Boundary terms in a cluster bound for the Kondo–Heisenberg model on the sawtooth chain at n = 1

Spin-½ electrons move on an infinite one-dimensional lattice with sites A and B in each cell. Each site i also has a localized spin ½, labelled i′. Each cell's bonds, with the far end's cell offset in brackets, are of two types:
  α (base): A–A(1), with t = 1, J′ = 1
  β (teeth): A–B, B–A(1), with t = 1.4, J′ = 1.96
Coordination numbers are 4 for A, and 2 for B.

  H = Σ_bonds [−t T_ij + J′ S_i′·S_j′] + Σ_sites J_K S_i·S_i′,

with T_ij = Σ_σ (c†_iσ c_jσ + h.c.), n_i = n_i↑ + n_i↓ and S_i the spin at i. Here J_K = 3. There is n = 1 electron per site, and e is the ground-state energy per site.

Take the cluster A0 B0 A1 B1, with sites numbered 1 to 4 in that order. Sites are named by position, so B1 is site B of cell 1. Which equalities between the means of equivalent operators raise its lower bound on e most, starting from equal weights?

Bounds are rounded outwards (lower ones down, upper ones up). Gaps and percentages come from the printed numbers.

Averaging a ground state over the lattice's symmetries keeps its energy and gives equivalent terms equal means. So if a cluster operator h has the same total coefficient, for each type of term, as one cell of H − μ Σ n_i, then 2e − 2μ = ⟨h⟩, which is at least the lowest level λ of h over all sectors of particle number and Sᶻ. Each bound has its own best μ, and a cluster's means refer to a mixture of the lowest states of h with the right density. The cluster has the bonds α 13, β 12 23 34. Equal weights give
  h = −T_13 − (14/15)(T_12 + T_23 + T_34) + 1.5(S_1·S_1′ + S_2·S_2′ + S_3·S_3′ + S_4·S_4′) + S_1′·S_3′ + (98/75)(S_1′·S_2′ + S_2′·S_3′ + S_3′·S_4′) − μ[0.5(n_1 + n_2 + n_3 + n_4)],
and e ≥ −3.6889 at μ ≈ 0.00. The largest sector has 346 states. Some of the means that should agree are (uncertified)
  S_1·S_1′ −0.364, S_3·S_3′ −0.248;
  T_12 1.253, T_23 0.762, T_34 1.373;
  S_1′·S_2′ −0.473, S_2′·S_3′ −0.133, S_3′·S_4′ −0.554;
  n_1 0.939, n_3 0.967;
  n_2 0.905, n_4 1.189.

Upper bounds come from trial states. Uncorrelated sites, filled at random so as to minimize just the on-site terms, have energy −2.25. A Fermi sea among frozen local spins (hardly any net spin) gives e ≤ −2.4588. Matrix-product states of bond dimension 16, 40 and 100 give e ≤ −3.2192, −3.2300 and −3.2303. A gap is the distance from a lower bound to −3.2303, relative to the energy −2.25 + 3.2303 = 0.9803 gained over the uncorrelated sites.

If operators F and G are equivalent in the lattice, a multiple of F − G may be added to h, and the best one forces ⟨F⟩ = ⟨G⟩. We write d_i = n_i↑ n_i↓, X_ij = Σ_σ (c†_iσ c_jσ + h.c.) n_i,−σ, Y_ij = Σ_σ (c†_iσ c_jσ + h.c.)(n_i,−σ − n_j,−σ)² and S_ij = ½ c†_i σ c_j + h.c. (σ being the Pauli matrices). For the five types of operator whose means disagree most, among simple ones on up to three orbitals, imposing just the most violated relation gives
  Y_34 − Y_23, with mean 0.684: e ≥ −3.6411;
  T_34 − T_23, with mean 0.611: e ≥ −3.6456;
  n_2 S_2′·S_3′ − n_4 S_3′·S_4′, with mean 0.595: e ≥ −3.6045;
  n_3 T_12 − n_1 T_23, with mean 0.572: e ≥ −3.6691;
  X_43 − X_23, with mean 0.529: e ≥ −3.6331.
Each step below makes such trials and keeps the best, reoptimizing all coefficients. An arrow is a translation, and ~ another symmetry.
step | F | G | their sites | ⟨F⟩, ⟨G⟩ before | both after | lower bound | its rise as a share of the starting gap
1 | n_2 S_2′·S_3′ | n_4 S_3′·S_4′ | B0 A1 ~ B1 A1 | −0.100, −0.695 | −0.364 | −3.6045 | 18%
2 | S_3·S_3′ | S_1·S_1′ | A1 → A0 | −0.276, −0.497 | −0.385 | −3.5647 | 8.7%
3 | S_2·S_2′ | S_4·S_4′ | B0 → B1 | −0.291, −0.541 | −0.331 | −3.4854 | 17%
4 | T_12 | T_23 | A0 B0 ~ B0 A1 | 1.325, 0.607 | 0.872 | −3.4110 | 16%
5 | n_1 S_1′·S_2′ | n_3 S_3′·S_4′ | A0 B0 → A1 B1 | −0.181, −0.353 | −0.304 | −3.3929 | 3.9%
6 | d_4 T_23 | d_2 T_34 | B1 B0 A1 ~ B0 A1 B1 | 0.321, 0.140 | 0.153 | −3.3851 | 1.7%
7 | T_34 | T_12 | A1 B1 → A0 B0 | 0.973, 0.821 | 0.850 | −3.3772 | 1.7%
8 | S_1′·S_12 | S_3′·S_34 | A0 B0 → A1 B1 | 0.046, −0.055 | −0.011 | −3.3687 | 1.9%
9 | S_2′·S_12 | S_4′·S_34 | B0 A0 → B1 A1 | 0.111, 0.001 | 0.057 | −3.3565 | 2.7%
10 | S_2′·S_4 | S_2·S_4′ | B0 B1 ~ B0 B1 | 0.008, −0.077 | −0.052 | −3.3449 | 2.5%
11 | n_3 n_4 | n_1 n_2 | A1 B1 → A0 B0 | 0.956, 0.816 | 0.885 | −3.3414 | 0.8%
12 | n_3 S_2′·S_3′ | n_3 S_3′·S_4′ | A1 B0 ~ A1 B1 | −0.254, −0.293 | −0.279 | −3.3401 | 0.3%

At step 3 the largest mismatch, 0.615 between n_3 T_12 and n_1 T_23, would have gained 0.0445, against 0.0793 for the one kept. Steps 1, 5, 6, 8, 9, 10, 11 and 12 bring in operators that h did not contain. Rounded to three decimals, the final certificate, at μ = 0.429, adds to h
  0.459(n_2 S_2′·S_3′ − n_4 S_3′·S_4′) + 1.29(S_3·S_3′ − S_1·S_1′) + 1.497(S_2·S_2′ − S_4·S_4′) + 0.513(T_12 − T_23) + 0.332(n_1 S_1′·S_2′ − n_3 S_3′·S_4′) + 0.316(d_4 T_23 − d_2 T_34) + 0.323(T_34 − T_12) + 0.573(S_1′·S_12 − S_3′·S_34) + 0.497(S_2′·S_12 − S_4′·S_34) + 0.483(S_2′·S_4 − S_2·S_4′) + 0.123(n_3 n_4 − n_1 n_2) + 0.152(n_3 S_2′·S_3′ − n_3 S_3′·S_4′).
With 0, 1, 2, … electrons the lowest levels are about −1.97, −5.09, −7.32, −7.538, −7.538, −7.538, −7.46, −6.54, −3.84. The proved minimum gives e ≥ [−7.5384 + 0.429 × 2]/2 = −3.3402. A separate certificate, not shown, has less rounded coefficients, and its own minimum over all particle numbers gives −3.3401.

Optimizing the weights of H's terms imposes 8 relations and gives −3.3915. Whole families (on any orbitals, primed or not), with P_ij = c†_i↑ c†_i↓ c_j↓ c_j↑ + h.c. and R_kij = c†_k↑ c†_k↓ (c_i↓ c_j↑ + c_j↓ c_i↑) + h.c., add to that:
family | more relations | lower bound | share of that gap closed
+ S_k·S_ij | 10 | −3.3404 | 32%
+ d_k S_i·S_j | 28 | −3.3484 | 27%
+ n_k S_i·S_j | 28 | −3.3543 | 23%
+ S_i·S_j | 8 | −3.3832 | 5.1%
+ X_ij | 6 | −3.3833 | 5.1%
+ n_i d_j | 6 | −3.3865 | 3.1%
+ d_k T_ij | 2 | −3.3867 | 3.0%
+ n_k T_ij | 2 | −3.3891 | 1.5%
+ d_i d_j | 2 | −3.3892 | 1.4%
+ d_i | 2 | −3.3894 | 1.3%
+ Y_ij | 2 | −3.3905 | 0.6%
+ n_i n_j | 2 | −3.3905 | 0.6%
+ R_kij | 2 | −3.3910 | 0.3%
+ P_ij | 2 | −3.3913 | 0.1%
+ the families on up to two orbitals together | 30 | −3.3606 | 19%
+ the families on up to three orbitals together | 102 | −3.3082 | 52%
The first eight families' largest mismatches at the optimized weights are S_2′·S_12 0.150 against S_4′·S_34 −0.023; d_2 S_2′·S_3′ −0.037 against d_4 S_3′·S_4′ −0.087; n_2 S_2′·S_3′ −0.226 against n_4 S_3′·S_4′ −0.313; S_2′·S_4 −0.025 against S_2·S_4′ −0.054; X_21 0.520 against X_43 0.457; n_3 d_4 0.099 against n_1 d_2 0.060; d_4 T_23 0.187 against d_2 T_34 0.130; n_4 T_23 0.941 against n_2 T_34 0.899.
The last row took 11 s from a warm start, and the twelve chosen relations reach 92% of its gain over their starting point.

The gap 0.0779 of the best bound splits among the terms of H by the difference of their uncertified means:
term | coefficient per site | mean in the bound | in the best trial state | part of the gap
S_i·S_i′ on A | 1.5 | −0.3851 | −0.4136 | −0.0428
S_i·S_i′ on B | 1.5 | −0.4180 | −0.4410 | −0.0345
T_ij on α bonds | −0.5 | 0.6045 | 0.3551 | 0.1247
S_i′·S_j′ on α bonds | 0.5 | 0.0313 | 0.0210 | −0.0052
T_ij on β bonds | −1.4 | 0.8810 | 0.8837 | −0.0038
S_i′·S_j′ on β bonds | 1.96 | −0.2977 | −0.2777 | 0.0392
These approximate parts add up to 0.0776.

Result: −3.3082 ≤ e ≤ −3.2303, a gap of 7.9%. The lower bound comes from adding the families on up to three orbitals together, by a separate certificate that is not shown. The best mean-field energy found, −2.4588, is too high by 0.7715 to 0.8494.